Casimir bounds for a Heisenberg magnet on a graph of five sites and five bonds

Site i has spin sᵢ and spin vector Sᵢ (ħ = 1). Enclose the lowest eigenvalue E₀ of
  (a) H = −S₁·S₂ − S₂·S₃ + 2S₂·S₄ + 2S₂·S₅ + 2S₄·S₅, with all spins 1/2
  (b) H = 2S₁·S₂ + 2S₂·S₃ + 5S₂·S₄ + 5S₂·S₅ + 2S₄·S₅, with all spins 1/2
  (c) H = 2S₁·S₂ + 2S₂·S₃ + 2S₂·S₄ + 2S₂·S₅ + S₄·S₅, with all spins 3/2
  (d) H = S₁·S₂ + S₂·S₃ + S₂·S₄ + S₂·S₅ + S₄·S₅, with all spins 1/2

Bounds are rounded outwards (lower ones down, upper ones up). Percentages come from the rounded numbers as printed.

(a) Giving each term its own lowest eigenvalue, E₀ ≥ −5. Larger blocks can do better, and the addition of angular momenta solves some of them.

If the spins of two groups of sites add up to p ≥ q, the scalar product of their spin vectors is at least −q(p + 1). Allowing stars (a site with some of its neighbours), write H as the sum of the left sides in
  −S₁·S₂ ≥ −1/4
  −S₂·S₃ ≥ −1/4
  S₂·(S₄ + S₅) ≥ −(1/2)·2 = −1
  S₄·(S₂ + S₅) ≥ −1
  S₅·(S₂ + S₄) ≥ −1
The shared terms add up: 1 + 1 = 2 for S₂·S₄, S₂·S₅, S₄·S₅. So E₀ ≥ −7/2 = −3.5.

Over all pairs of a group with total spin S, Σ Sᵢ·Sⱼ = [S(S+1) − Σ sᵢ(sᵢ+1)]/2. Allowing fully connected groups, write H as the sum of the left sides in
  −S₁·S₂ ≥ −1/4
  −S₂·S₃ ≥ −1/4
  2[S₂·S₄ + S₂·S₅ + S₄·S₅] ≥ 2(3/4 − 3·(3/4))/2 = −3/2
So E₀ ≥ −2.

For an upper bound, take the state with
  the singlet S₄·S₅ = −3/4
  S₁ᶻ = S₂ᶻ = S₃ᶻ = 1/2
A bond between separate factors of the state gives ⟨Sᵢᶻ⟩⟨Sⱼᶻ⟩. This gives ⟨H⟩ = −(1/2)·(1/2) − (1/2)·(1/2) + 2·(−3/4) = −2. The bounds meet, so E₀ = −2.

(b) Term by term, E₀ ≥ −12.

Allowing stars, write H as the sum of the left sides in
  2S₂·(S₄ + S₅) ≥ −2·(1/2)·2 = −2
  2S₂·(S₁ + S₃ + S₄ + S₅) ≥ −2·(1/2)·3 = −3
  S₄·(S₂ + S₅) ≥ −1
  S₅·(S₂ + S₄) ≥ −1
Here 2 + 2 + 1 = 5 for S₂·S₄, S₂·S₅; 1 + 1 = 2 for S₄·S₅. So E₀ ≥ −7.

Allowing fully connected groups, write H as the sum of the left sides in
  S₂·(S₄ + S₅) ≥ −1
  2S₂·(S₁ + S₃ + S₄ + S₅) ≥ −3
  2[S₂·S₄ + S₂·S₅ + S₄·S₅] ≥ −3/2
Here 1 + 2 + 2 = 5 for S₂·S₄, S₂·S₅. So E₀ ≥ −11/2 = −5.5.

For an upper bound, take the state with
  S₄ + S₅ (spin 1) and S₂ coupled to spin 1/2 up, with scalar product −1 and ⟨S₂ᶻ⟩ = −1/6, ⟨S₄ᶻ⟩ = ⟨S₅ᶻ⟩ = 1/3
  S₁ᶻ = S₃ᶻ = 1/2
In a group of sites at its largest spin p, Sᵢ acts as sᵢ/p times the group's spin, and an inner bond gives sᵢsⱼ. The moments follow from a rule: if spins p and q are coupled to total spin S with Sᶻ = S, the first has the mean z component [S(S+1) + p(p+1) − q(q+1)]/(2S + 2). This gives ⟨H⟩ = 2·(1/2)·(−1/6) + 2·(−1/6)·(1/2) + 5·(−1/2) + 5·(−1/2) + 2·(1/4) = −29/6 ≤ −4.8333.

Hence −5.5 ≤ E₀ ≤ −4.8333, a gap of 14% of the trial energy's depth below the spectrum's mean (at 0). Numerically (uncertified) E₀ ≈ −5.1310, so the lower bound has 55% of the slack.

(c) Term by term, E₀ ≥ −135/4.

Allowing stars, write H as the sum of the left sides in
  S₄·S₅ ≥ −(3/2)·(5/2) = −15/4
  2S₂·(S₁ + S₃ + S₄ + S₅) ≥ −2·(3/2)·7 = −21
So E₀ ≥ −99/4 = −24.75.

Allowing fully connected groups, write H as the sum of the left sides in
  S₂·(S₁ + S₃) ≥ −(3/2)·4 = −6
  S₂·(S₁ + S₃ + S₄ + S₅) ≥ −(3/2)·7 = −21/2
  S₂·S₄ + S₂·S₅ + S₄·S₅ ≥ (3/4 − 3·(15/4))/2 = −21/4
Here 1 + 1 = 2 for S₁·S₂, S₂·S₃, S₂·S₄, S₂·S₅. So E₀ ≥ −87/4 = −21.75.

For an upper bound, take the state with
  S₁ + S₃ + S₄ + S₅ (spin 6) and S₂ coupled to spin 9/2 up, with scalar product −21/2 and ⟨S₁ᶻ⟩ = ⟨S₃ᶻ⟩ = ⟨S₄ᶻ⟩ = ⟨S₅ᶻ⟩ = 63/44, ⟨S₂ᶻ⟩ = −27/22
This gives ⟨H⟩ = 2·(−21/8) + 2·(−21/8) + 2·(−21/8) + 2·(−21/8) + 9/4 = −75/4 = −18.75.

Hence −21.75 ≤ E₀ ≤ −18.75, a gap of 16% of the trial energy's depth below the spectrum's mean (at 0). Numerically E₀ ≈ −18.7500, so the lower bound has all of the slack.

(d) Term by term, E₀ ≥ −15/4.

Allowing stars, write H as the sum of the left sides in
  S₄·S₅ ≥ −(1/2)·(3/2) = −3/4
  S₂·(S₁ + S₃ + S₄ + S₅) ≥ −(1/2)·3 = −3/2
So E₀ ≥ −9/4 = −2.25.

Allowing fully connected groups, write H as the sum of the left sides in
  S₂·(S₁ + S₃) ≥ −1
  S₂·S₄ + S₂·S₅ + S₄·S₅ ≥ (3/4 − 3·(3/4))/2 = −3/4
So E₀ ≥ −7/4 = −1.75.

For an upper bound, take the state with
  S₁ + S₃ (spin 1) and S₂ coupled to spin 1/2 up, with scalar product −1 and ⟨S₁ᶻ⟩ = ⟨S₃ᶻ⟩ = 1/3, ⟨S₂ᶻ⟩ = −1/6
  the singlet S₄·S₅ = −3/4
This gives ⟨H⟩ = −1/2 − 1/2 − 3/4 = −7/4 = −1.75. The bounds meet, so E₀ = −7/4 = −1.75.